Ground-state positivity for the cluster model in a field on a single bond

Each site has a spin ½ with Pauli matrices X, Y, Z, and a string is a product of these. Without a trial state, bound ⟨O⟩ from below in every ground state, for
  (a) H = −2X₁Z₂ − 2Z₁X₂ − Y₁ − Y₂
    O = Z₁X₂
  (b) H = −3X₁Z₂ − 3Z₁X₂ − Y₁ − Y₂
    O = Z₁X₂
  (c) H = −X₁Z₂ − Z₁X₂ − Y₁ − Y₂
    O = Y₂

Lower bounds are rounded down. Percentages come from the rounded numbers as printed.

(a) No operator A can lower a ground state's energy E₀, so ⟨A†[H, A]⟩ = ⟨A†(H − E₀)A⟩ ≥ 0. Write Re for the Hermitian part. A commutator with H has mean 0 in any eigenstate. Take
  A₁ = 11Z₂ − 10iZ₁Y₂ + X₁ − 2Y₁Z₂ + 2iX₂
    [H, A₁] = −44Z₂ + 10iZ₁ − 12X₁Y₂ + 44iZ₁Y₂ − 22iX₂
    Re(A₁†[H, A₁]) = −968 − 48X₁Z₂ + 920Z₁X₂ + 218Y₁ + 218Y₂
  i[H, X₁X₂]/2 = 2Y₂ + 2Y₁ − Z₁X₂ − X₁Z₂, whose mean is 0
  i[H, Z₁Z₂]/2 = −2Y₁ − 2Y₂ + X₁Z₂ + Z₁X₂, whose mean is 0
Let W = Re(A₁†[H, A₁]) − 20(i[H, X₁X₂]/2) + 89(i[H, Z₁Z₂]/2), and compare it with O term by term:
operator | coefficient in W | in 1029·O
Z₁X₂ | 920 − 20·(−1) + 89 = 1029 | 1029
X₁Z₂ | −48 − 20·(−1) + 89 = 61 | 0
Y₁ | 218 − 20·2 + 89·(−2) = 0 | 0
Y₂ | 218 − 20·2 + 89·(−2) = 0 | 0
1 | −968 | 0
So 1029·O = W + 968 − 61X₁Z₂. As ⟨W⟩ ≥ 0 and no string's mean exceeds 1 in size, ⟨O⟩ ≥ (968 − 61)/1029 = 907/1029 ≥ 0.8814.

Numerically (uncertified) the mean is 0.894, of which the bound proves 99%.

(b) Take
  A₁ = 9X₁ + 8iY₁X₂ + Z₂ − 2iZ₁ − 2X₁Y₂
    [H, A₁] = 2iZ₁Y₂ − 52X₁ − 4Y₁Z₂ − 14iX₂ − 54iY₁X₂ + 18iZ₁
    Re(A₁†[H, A₁]) = −936 − 48X₁Z₂ + 36Y₁Y₂ + 924Z₁X₂ + 146Y₁ + 146Y₂
  i[H, X₁X₂]/2 = 3Y₂ + 3Y₁ − Z₁X₂ − X₁Z₂, whose mean is 0
  i[H, Z₁Z₂]/2 = −3Y₁ − 3Y₂ + X₁Z₂ + Z₁X₂, whose mean is 0
Let W = Re(A₁†[H, A₁]) + (i[H, X₁X₂]/2) + 49(i[H, Z₁Z₂]/2):
operator | in W | in 972·O
Z₁X₂ | 924 − 1 + 49 = 972 | 972
X₁Z₂ | −48 − 1 + 49 = 0 | 0
Y₁Y₂ | 36 | 0
Y₁ | 146 + 3 + 49·(−3) = 2 | 0
Y₂ | 146 + 3 + 49·(−3) = 2 | 0
1 | −936 | 0
So 972·O = W + 936 − 36Y₁Y₂ − 2Y₁ − 2Y₂. Thus ⟨O⟩ ≥ (936 − 36 − 2 − 2)/972 = 224/243 ≥ 0.9218.

Numerically the mean is 0.949, of which the bound proves 97%.

(c) Squares have nonnegative means in any state. Take
  A₁ = X₁Y₂ − iZ₁
    [H, A₁] = 2iX₂ + 2Y₁Z₂ + 2iZ₁Y₂ − 2X₁
    Re(A₁†[H, A₁]) = 4X₁Z₂ − 4Z₁X₂ + 4Y₁ − 4Y₂
  A₂ = 3Z₂ + 2iX₂ − 2iZ₁Y₂
    [H, A₂] = 6iZ₁Y₂ − 8Z₂ − 6iX₂
    Re(A₂†[H, A₂]) = −48 + 34Z₁X₂ + 34Y₂
  A₃ = 2 − 3Z₁X₂ − 2iX₁X₂
    A₃†A₃ = 17 − 12Z₁X₂ − 12Y₁
  i[H, X₁X₂]/2 = Y₂ + Y₁ − Z₁X₂ − X₁Z₂, whose mean is 0
  i[H, Z₁Z₂]/2 = −Y₁ − Y₂ + X₁Z₂ + Z₁X₂, whose mean is 0
Let W = 65Re(A₁†[H, A₁]) + 29Re(A₂†[H, A₂]) + 41A₃†A₃ + 150(i[H, X₁X₂]/2) − 84(i[H, Z₁Z₂]/2):
operator | in W | in 960·O
Y₂ | 65·(−4) + 29·34 + 150 − 84·(−1) = 960 | 960
X₁Z₂ | 65·4 + 150·(−1) − 84 = 26 | 0
Z₁X₂ | 65·(−4) + 29·34 + 41·(−12) + 150·(−1) − 84 = 0 | 0
Y₁ | 65·4 + 41·(−12) + 150 − 84·(−1) = 2 | 0
1 | 29·(−48) + 41·17 = −695 | 0
So 960·O = W + 695 − 26X₁Z₂ − 2Y₁. Thus ⟨O⟩ ≥ (695 − 26 − 2)/960 = 667/960 ≥ 0.6947.

Numerically the mean is 0.707, of which the bound proves 98%.